Ground-state bootstrap of two planar rotors with ferromagnetic coupling

The angles φⱼ have period 2π, and nⱼ = −i ∂/∂φⱼ has no cut-off. H = n₁² + n₂² + V, with
  V = cos 2φ₁ − 2 cos(φ₁ − φ₂) + cos 2φ₂.
Bound the ground energy E₀ on both sides.

Bounds are rounded outwards (lower ones down, upper ones up). Gaps and growth factors come from the printed numbers.

The ground state is invariant under (φ₁, φ₂) → (−φ₁, −φ₂), (φ₁, φ₂) → (φ₁ + π, φ₂ + π) and (φ₁, φ₂) → (φ₂, φ₁). For an angle θ, write i[H, θ] = 2κm with [θ, m] = i, and V′ = i[m, V]. The stationarity of m sin tθ is the recursion 2κt⟨m cos tθ m⟩ = ⟨V′ sin tθ⟩ − ½κt³⟨cos tθ⟩. For instance, at t = 1:
  θ = 2φ₁: κ = 4, m = 0.5n₁, V′ = −sin 2φ₁ + sin(φ₁ − φ₂)
    ⟨m cos θ m⟩ = (−1 − 4⟨cos 2φ₁⟩ + ⟨cos(φ₁ + φ₂)⟩ + ⟨cos 4φ₁⟩ − ⟨cos(3φ₁ − φ₂)⟩)/16
  θ = φ₁ − φ₂: κ = 2, m = 0.5n₁ − 0.5n₂, V′ = −sin 2φ₁ + 2 sin(φ₁ − φ₂) + sin 2φ₂
    ⟨m cos θ m⟩ = 0.25 − 0.25⟨cos(φ₁ + φ₂)⟩ − 0.25⟨cos(φ₁ − φ₂)⟩ + 0.125⟨cos(3φ₁ − φ₂)⟩ − 0.25⟨cos(2φ₁ − 2φ₂)⟩ + 0.125⟨cos(φ₁ − 3φ₂)⟩

For a real periodic F, H is the local energy ε = (H exp F)/exp F plus a positive form in the operators ∂ⱼ − ∂ⱼF. Take
  F = −0.22 cos 2φ₁ + 0.35 cos(φ₁ − φ₂) − 0.22 cos 2φ₂
  ∂₁F = 0.44 sin 2φ₁ − 0.35 sin(φ₁ − φ₂)
  ∂₂F = 0.35 sin(φ₁ − φ₂) + 0.44 sin 2φ₂
  ε = −0.3161 + 0.12 cos 2φ₁ + 0.308 cos(φ₁ + φ₂) − 1.3 cos(φ₁ − φ₂) + 0.12 cos 2φ₂ + 0.0968 cos 4φ₁ − 0.154 cos(3φ₁ − φ₂) + 0.1225 cos(2φ₁ − 2φ₂) − 0.154 cos(φ₁ − 3φ₂) + 0.0968 cos 4φ₂
A sum of squares proves ε ≥ −1.73, so E₀ ≥ −1.73. With more harmonics,
  F = −0.19 cos 2φ₁ − 0.17 cos(φ₁ + φ₂) + 0.69 cos(φ₁ − φ₂) − 0.19 cos 2φ₂ + 0.03 cos(3φ₁ − φ₂) + 0.03 cos(φ₁ − 3φ₂)
  ε = −0.6584 + 0.1572 cos 2φ₁ + 0.1844 cos(φ₁ + φ₂) − 0.6808 cos(φ₁ − φ₂) + 0.1572 cos 2φ₂ + 0.062 cos 4φ₁ + 0.076 cos(3φ₁ + φ₂) + 0.0378 cos(3φ₁ − φ₂) + 0.0235 cos(2φ₁ + 2φ₂) + 0.4965 cos(2φ₁ − 2φ₂) + 0.076 cos(φ₁ + 3φ₂) + 0.0378 cos(φ₁ − 3φ₂) + 0.062 cos 4φ₂ − 0.0342 cos(5φ₁ − φ₂) + 0.0828 cos(4φ₁ − 2φ₂) − 0.0228 cos(3φ₁ − 3φ₂) + 0.0828 cos(2φ₁ − 4φ₂) − 0.0342 cos(φ₁ − 5φ₂) + 0.0045 cos(6φ₁ − 2φ₂) + 0.0054 cos(4φ₁ − 4φ₂) + 0.0045 cos(2φ₁ − 6φ₂)
Now ε ≥ −1.39, so E₀ ≥ −1.39.

At level L, an operator O combines products of up to L of V's exponentials, and of up to L − 1 with one nⱼ. Every state has ⟨O†O⟩ ≥ 0, and the ground state is stationary and has ⟨O†[H, O]⟩ ≥ 0 too. The least and greatest ⟨H⟩ that they allow bound E₀, by exactly checked semidefinite duals. The gap is from the lower bound to the best trial energy, relative to the energy gained from V, −E₀ ≈ 1.16.

L | operators | lower, from ⟨O†O⟩ alone | lower | upper | gap | seconds
1 | 9 | −1.485 | −1.419 | none | 0.22 | 0.1
2 | 35 | −1.186 | −1.1662 | 0.630 | 0.0031 | 0.2
3 | 85 | −1.1637 | −1.16263144 | −0.785 | 5.0×10⁻⁷ | 2

Trial states give E₀ ≤ −1.017 (a product state) and E₀ ≤ −1.16263086 (all |nⱼ| ≤ 15). With constraints left out at level 2:

restriction | lower | distance from the best trial energy grows by
no exponential multiplies an nⱼ | −1.210 | ×13
only multiples of one term's angle | −1.191 | ×7.9
⟨O†[H, O]⟩ ≥ 0 only at level 1, stationarity kept | −1.181 | ×5.1
no product of two exponentials | −1.211 | ×14
no new operator uses 2φ₁ or 2φ₂ | −1.308 | ×41

The constraints bound other means too. The last two columns are uncertified.

mean of | certified at level 2, with ⟨H⟩ ≤ the trial energy | an optimum of ⟨O†O⟩ ≥ 0 at level 1 | product state
cos(φ₁ − φ₂) | [0.668, 0.699] | 0.72 | 0.65
cos 2φ₁ | [−0.397, −0.358] | −0.43 | −0.45
n₁² | [0.450, 0.511] | 0.41 | 0.59
n₁n₂ | [−0.196, −0.164] | −0.14 | 0 within 10⁻⁴

Second-order perturbation theory gives −1.2500, which is provably too low. The harmonic approximation min V + ½Σω, with min V ≈ −4 and ω ≈ 2.83, 4, gives −0.585, which is provably too high.